A ground-state bootstrap for the quantum East model

Each site n ∈ ℤ has a spin ½, with Pauli matrices Xₙ, Yₙ, Zₙ, and

H = Σₙ [−Xₙ + ZₙXₙ₊₁ − 0.25 Zₙ].

Without a trial state, bound ⟨YₙYₙ₊₁⟩ and the energy per site, e, in every translation-invariant ground state.

Bounds are rounded outwards (lower ones down, upper ones up). Widths and percentages come from the printed bounds.

A ground state is stationary and no local operator A can lower its energy, so ⟨[H, A]⟩ = 0 and ⟨A†[H, A]⟩ ≥ 0. Here

[H, Xₙ] = 2i(−0.25Yₙ + YₙXₙ₊₁),
[H, Yₙ] = 2i(0.25Xₙ − Zₙ + Zₙ₋₁Zₙ − XₙXₙ₊₁),
[H, Zₙ] = 2i(Yₙ − Zₙ₋₁Yₙ).

A semidefinite program over locally translation-invariant density matrices on three spins gives only ⟨YₙYₙ₊₁⟩ ≥ −1. Each line adds one equation, or the real part of one inequality, rescaled and with its strings translated to the origin. It was picked for its gain and brevity, from up to 12 violated ones tried at that step. Its value at the previous optimum and the program's new bound follow.
- A = 2X₁ − Z₂ − iY₁X₂: ⟨6X₁ + 3Z₁ + 4X₁Z₂ + 8Y₁Y₂ − 16Z₁X₂⟩ ≥ 8 (was −8.00), and now ⟨YₙYₙ₊₁⟩ ≥ −0.684.
- A = X₁Y₂ + iX₁Z₂: ⟨8X₁ + 3Z₁ − 6Z₁X₂⟩ ≥ 8 (was 4.65), and now ⟨YₙYₙ₊₁⟩ ≥ −0.131.
- A = X₁Y₂: ⟨X₁X₂ − 4X₁Z₂ − Y₁Y₂ − 4X₁X₂X₃⟩ = 0 (was −1.38), and now ⟨YₙYₙ₊₁⟩ ≥ −0.005.
- A = Y₁Z₂: ⟨X₁Z₂ + 4Y₁Y₂ − 4Z₁Z₂ + 4Z₁Z₂Z₃⟩ = 0 (was −1.59), and now ⟨YₙYₙ₊₁⟩ ≥ 0.039.

Starting afresh from ⟨YₙYₙ₊₁⟩ ≤ 1:
- A = X₁ − iY₂ + 2Z₂: ⟨20X₁ + 18Z₁ + X₁X₂ − 4X₁Z₂ − 15Y₁Y₂ − 28Z₁X₂ − 4X₁X₂X₃⟩ ≥ 16 (was −15.00), and now ⟨YₙYₙ₊₁⟩ ≤ 0.609.
- A = X₁Y₂ + iX₁Z₂: ⟨8X₁ + 3Z₁ − 6Z₁X₂⟩ ≥ 8 (was 5.98), and now ⟨YₙYₙ₊₁⟩ ≤ 0.441.
- A = Y₁Z₂: ⟨X₁Z₂ + 4Y₁Y₂ − 4Z₁Z₂ + 4Z₁Z₂Z₃⟩ = 0 (was 2.41), and now ⟨YₙYₙ₊₁⟩ ≤ 0.293.
- A = Z₁Y₂X₃: ⟨4Y₁Y₂X₃ + Z₁X₂X₃ − Z₁Y₂Y₃ − 4Z₁Z₂X₃⟩ = 0 (was 1.00), and now ⟨YₙYₙ₊₁⟩ ≤ 0.269.

Starting afresh from e ≤ 1.478:
- A = 2Y₁Y₂ + Z₁X₂ + 2iZ₁Y₂: ⟨88X₁ + 61Z₁ − 32X₁X₂ − 24X₁Z₂ − 88Z₁X₂ − 16X₁X₃ − 16Z₁Z₃ + 32X₁Z₂X₃ + 16Z₁X₂Z₃⟩ ≥ 36 (was −227.05), and now e ≤ 0.209.
- A = 2Y₁ + 2iZ₁ + Y₁Z₂: ⟨40X₁ + 21Z₁ + 16X₁Z₂ − 52Z₁X₂ + 4Z₁Z₂ + 16Z₁Z₃ − 16Z₁X₂Z₃⟩ ≥ 32 (was −31.02), and now e ≤ −0.102.
- A = X₁ − 2iX₁Y₂ + 2X₁Z₂: ⟨34X₁ + 5Z₁ − 8X₁X₂ − 28Z₁X₂ − 4Z₁Z₂⟩ ≥ 32 (was −0.91), and now e ≤ −0.994.

The state may be averaged over complex conjugation and over the Pauli strings that commute with H, which settles many equations. With the remaining ones that fit the window (for single strings A within it), and the inequalities of all A on k adjacent spins, the bounds are as follows. Widths are those of e, relative to the estimate |e| ≈ 1.21831 from the trial state below.

spins | k | equations | ⟨YₙYₙ₊₁⟩ | e | width / |e| | time
3 | 2 | 7 | 0.161 to 0.189 | −1.21868 to −1.190 | 2.4% | 0.1 s
4 | 3 | 28 | 0.17352 to 0.17434 | −1.21868 to −1.21826 | 0.034% | 0.6 s
5 | 3 | 121 | 0.17366 to 0.17434 | −1.21833 to −1.21828 | 0.0041% | 2 s
6 | 3 | 496 | 0.17366 to 0.17379 | −1.21833 to −1.21831 | 0.0016% | 44 s

A matrix-product state of bond dimension 8 has ⟨YₙYₙ₊₁⟩ = 0.17376 and proves e ≤ −1.21831. On five spins:

conditions | ⟨YₙYₙ₊₁⟩
equations only | −0.446 to 0.541
equations, k = 1 | −0.316 to 0.207
equations, k = 2 | 0.1711 to 0.1749
equations, k = 3 | 0.17366 to 0.17434
e ≤ −1.21831 only | 0.1702 to 0.1772
equations, k = 3, e ≤ −1.21831 | 0.17366 to 0.17408

The interval from commutators, of width 0.00068, is 10 times narrower than the one from the trial energy, of width 0.0070. Without a trial state, the best bounds are 0.17366 ≤ ⟨YₙYₙ₊₁⟩ ≤ 0.17379 and −1.21833 ≤ e ≤ −1.21831. They come from the first table's row for six spins. The programs' certificates are not printed.